Relaxation rate of a birth–death process with stimulated and spontaneous emission

A count n = 0, 1, 2, … rises by one at rate b(n) = 0.25n(n − 1) + 6(n + 1) (pairwise autocatalysis + stimulated and spontaneous emission) and falls by one at rate d(n) = 12n/(n + 2) + n(n + 2) (Michaelis–Menten removal + recombination with an excess partner). Bound the generator's gap Δ, with no cut-off on n.

Bounds are rounded outwards (lower ones down, upper ones up), and the constant B in Hardy's inequality is rounded up. Percentages come from the printed bounds.

For any observable f, the differences f(n+1) − f(n) decay under a tridiagonal matrix whose row n is −d(n), a(n) = b(n) + d(n+1), −b(n+1). Constants drop out, so its lowest level is Δ. A positive trial vector with successive ratios v(n) gives Chen's Barta-type bound Δ ≥ inf κ(n), κ = a(n) − d(n)/v(n−1) − b(n+1)v(n).
With v = 1, κ = (3n³ + 9n² − 12n + 12)/[2(n + 2)(n + 3)], and runs 1, 0.5, 1.2, 2.3, 25/7, 69/14, …. Its least value is at n = 1, so Δ ≥ 1/2.

From π(n+1)/π(n) = b(n)/d(n+1), the equilibrium π runs 0.208, 0.178, 0.153, 0.127, 0.102, 0.077, 0.055, 0.038, 0.025, 0.015, 0.0093, 0.0054, 0.0030, …, with median 2. Hardy's inequality gives Δ ≥ 1/(4B), where B is the largest product of a tail's probability and the resistance Σ1/(πb) between it and the median. From the unrounded π, the largest on each side are 0.2082 × 1.267 for n ≤ 0 and 0.2313 × 0.9593 for n ≥ 5. So Δ ≥ 1/(4 × 0.264) ≥ 0.946.

To force κ ≥ x, take p(n) = b(n+1)v(n) from the pivots p(n) = a(n) − x − b(n)d(n)/p(n−1):
n | b | d | a | p at x = 3.08, rounded down | at 3.09, up
0 | 6 | 0 | 13 | 9.92 | 9.91
1 | 12 | 7 | 26 | 14.452 | 14.434
2 | 18.5 | 14 | 40.7 | 19.698 | 19.667
3 | 25.5 | 22.2 | 57.5 | 25.681 | 25.626
4 | 33 | 32 | 536/7 | 32.371 | 32.274
5 | 41 | 305/7 | 98 | 39.733 | 39.559
6 | 49.5 | 57 | 731/6 | 47.741 | 47.42
7 | 58.5 | 217/3 | 148.1 | 56.385 | 55.776
8 | 68 | 89.6 | 1945/11 | 65.681 | 64.492
9 | 78 | 1197/11 | 208 | 75.692 | 73.3
10 | 88.5 | 130 | 6283/26 | 86.576 | 81.607
11 | 99.5 | 1991/13 | 3889/14 | 98.689 | 87.962
12 | 111 | 1248/7 | 316.4 | 112.79 | 88.33
13 | 123 | 205.4 | 357.5 | 130.42 | 68.39
14 | 135.5 | 234.5 | 13637/34 | 154.37 | −66.612
15 | 148.5 | 4515/17 | 2683/6 | – | –
As p(14) ≥ b(15), continue with v = 1. Then κ(15 + j) − 3.08 ≥ (75j³ + 3446j² + 51685j + 252426)/[50(j + 17)(j + 18)] ≥ 0, so Δ ≥ 3.08. The pivot −66.612 shows that a finite block has a level at or below 3.09, so Δ ≤ 3.09.

The same two tests, with x optimized:
pivots kept | tail v | Δ ≥ | Δ ≤ | width over the best upper bound | seconds
3 | 1 | 0.916 | 6.19 | 171% | 0.1
6 | 1 | 2.27 | 3.90 | 53% | 0.1
9 | 1 | 2.94 | 3.29 | 11% | 0.1
13 | 1 | 3.0746 | 3.105 | 0.99% | 0.1
16 | 1 | 3.08200 | 3.0857 | 0.12% | 0.1
19 | 1 | 3.08270 | 3.08307 | 0.012% | 0.1
22 | 1 | 3.08276 | 3.08280 | 0.0013% | 0.1

So 3.08276 ≤ Δ ≤ 3.08280, a width of 0.0013% of the upper bound. Hardy reaches 31% of that bound, and v = 1 reaches 16%. The test function n has ⟨b⟩/Var n ≈ 26.0/6.84, about 1.23 times that bound (uncertified).